The C8–C9 π bond order in 1,8-naphthyridine from energy bounds alone

1,8-Naphthyridine, C₈H₆N₂, has the SMILES c1cnc2ncccc2c1, whose order numbers its heavy atoms. It is held planar, with these (y, z) in Å and their images under y → −y: C1 (2.40, −0.39), C2 (2.29, 1.03), N3 (1.15, 1.69), C4 (0, 0.97), C8 (−1.25, −1.13), C9 (0, −0.47). Hydrogens lie on the outer bisectors, with C–H = 1.09 Å. Ĥ is the Coulomb Hamiltonian of 8 of its 10 valence π electrons (60 electrons in all are frozen) in 8 orbitals: π₂² π₃² π₄² π₅² of Hartree–Fock (RHF) in 6-31G, and the lowest 4 of the 5 virtual π combinations closest to the STO-3G space. Its rounded integrals define a finite-basis problem, not the continuum one. Energies are in mEh, with totals counted from E(RHF) = −415.159 Eh. The Fock levels are π₂ −489 (19% each on C2 and C6), π₃ −441 (18% each on C10 and C8), π₄ −341, π₅ −341, π₆ 132 (19% each on C10 and C8), π₇ 181 (23% on C4), π₈ 253 (16% each on C10 and C8) and π₉ 344 (18% each on C1 and C7). Percentages are uncertified weights of orbitals on atoms and, below, of vectors in excitations i → a of the RHF determinant (only the largest are listed).

ψ is the lowest of 900 ¹A₁ states (in C₂v), and A is the C8–C9 π bond order, ½(u†v + v†u) summed over spin, for their atomic p_x orbitals u and v, averaged over its C₂v images. Operators are projected on these states. Atomic orbitals are the valence STO-3G functions, projected on all valence π orbitals, inactive ones included, and Löwdin-orthogonalized. Enclose ⟨A⟩ in ψ from the concavity of the lowest energy of Ĥ + λA, using a sharp floor under the second level and these trial states, found anew at each λ in fixed orbitals: Ritz vectors in the Hartree–Fock determinant's Krylov spaces. Bounds are rounded outwards. Widths are taken from the printed bounds; other table entries, intermediate steps and diagnostics use unrounded values.

As exceptions, the worked example's bounds on ⟨A⟩, its δ, each λ* and ratios quoted in the text come from the printed numbers. The Ritz bound U is rounded up, and Temple's L down.

Shell by shell, RHF gives 0.1841 (frozen electrons) + 2×0.1715 (π₃) − 2×0.0005 (π₅) ≈ 0.526. A's spectrum lies between A₋ = −0.239 and A₊ = 0.707. With ψ as a trial state, the lowest ¹A₁ level of Ĥ + λ(A − 0.53) obeys E₀(λ) ≤ E₀(0) + λ(⟨A⟩ − 0.53). So ⟨A⟩ is enclosed by a Ritz bound U ≥ E₀(0) and Temple's L = E − σ²/(β − E) ≤ E₀(±λ), where E and σ are a trial state's mean energy and spread. β is the second level (at λ = 0, 70% π₄ → π₆) rounded down, and is proved by an untimed Cholesky factorization after lifting the lowest state. λ is in mEh.

Krylov 4 (4 functions) has U = −81.17. At λ = 200, L = −89.241 − 34.701²/(223 + 89.241) ≈ −93.10, so ⟨A⟩ ≥ 0.53 + (−93.10 + 81.17)/200 ≈ 0.470. At λ = −200, L = −81.484 − 36.497²/(227 + 81.484) ≈ −85.81, so ⟨A⟩ ≤ 0.53 + (−81.17 + 85.81)/200 ≈ 0.554.
λ | E | σ | β | L | ⟨A⟩
−1000 | −137.50 | 56.0 | 163 | −147.95 | ≤ 0.597
−500 | −94.36 | 47.0 | 210 | −101.61 | ≤ 0.571
−200 | −81.48 | 36.5 | 227 | −85.81 | ≤ 0.554
−100 | −80.38 | 33.1 | 230 | −83.91 | ≤ 0.558
−50 | −80.53 | 31.8 | 231 | −83.79 | ≤ 0.583
0 | −81.17 | 31.1 | 231 | −84.28 | –
50 | −82.34 | 31.0 | 231 | −85.41 | ≥ 0.445
100 | −84.05 | 31.6 | 230 | −87.22 | ≥ 0.469
200 | −89.24 | 34.7 | 223 | −93.10 | ≥ 0.470
500 | −121.75 | 55.2 | 169 | −132.24 | ≥ 0.427
1000 | −244.56 | 105 | −95 | −318.68 | ≥ 0.292

Summed over excited states, the uncertified curvature −E₀″(0) is χ = 2×0.0374²/314 (70% π₄ → π₆) + 2×0.144²/335 (32% π₅ → π₈) + 2×0.0822²/368 (25% π₂ → π₆) + 2×0.0484²/448 (35% π₃ → π₇) + … ≈ 0.000224. If the uncertainty δ = U − L(0) = 3.11 and χ stayed constant, ±λ would give a width of 2δ/λ + χλ, which is least, 0.075, at λ* = √(6.22/0.000224) ≈ 170. Of the actual 0.084, rounding aside, about 54% comes from curvature, 35% from the errors of L and the rest from the error of U. Upper bounds E cannot replace L: doing so at λ = ±5 would claim [0.51149, 0.51253], and miss the true 0.51292.

For each trial space, trying round λ in a range set by λ*, the excitation gap and A's spread, and with the width in units of 0.0131, the distance from RHF's 0.5260 to the uncertified true 0.5129:
trial | dimension | ms each | δ | λ* | best λ tried | lower | upper | width
RHF | 1 | <0.1 | 270 | 1600 | 500, −1000 | A₋ | A₊ | 72
Krylov 2 | 2 | 1 | 40 | 600 | ±500 | 0.31 | 0.66 | 27
Krylov 4 | 4 | 2 | 3.1 | 170 | ±200 | 0.470 | 0.554 | 6.4
Krylov 6 | 6 | 3 | 0.27 | 49 | ±50 | 0.502 | 0.525 | 1.8
Krylov 8 | 8 | 3 | 0.032 | 17 | ±20 | 0.5090 | 0.5168 | 0.60
Krylov 12 | 12 | 5 | 0.00019 | 1.3 | ±1 | 0.51262 | 0.51323 | 0.047

From Krylov 4 to Krylov 12, δ shrinks 16000-fold and the width 140-fold. The RHF value, 0.525983, is first excluded by Krylov 6, and Krylov 12 proves that correlation in this space lowers ⟨A⟩ by 0.01275 to 0.01337. Of the uncertified shift, −0.0131, changes of occupation (chiefly π₄ −0.087, π₅ −0.068, π₆ +0.091, π₇ +0.066 and π₈ +0.049) supply −0.0141. The other 0.0010 is off-diagonal, A_pq times the density matrix, with its largest terms from π₅–π₈ (2×0.0908×0.00383 ≈ 0.00070), π₃–π₇ (2×0.0943×0.00108 ≈ 0.00020) and π₃–π₈ (2×0.0132×0.00499 ≈ 0.00013).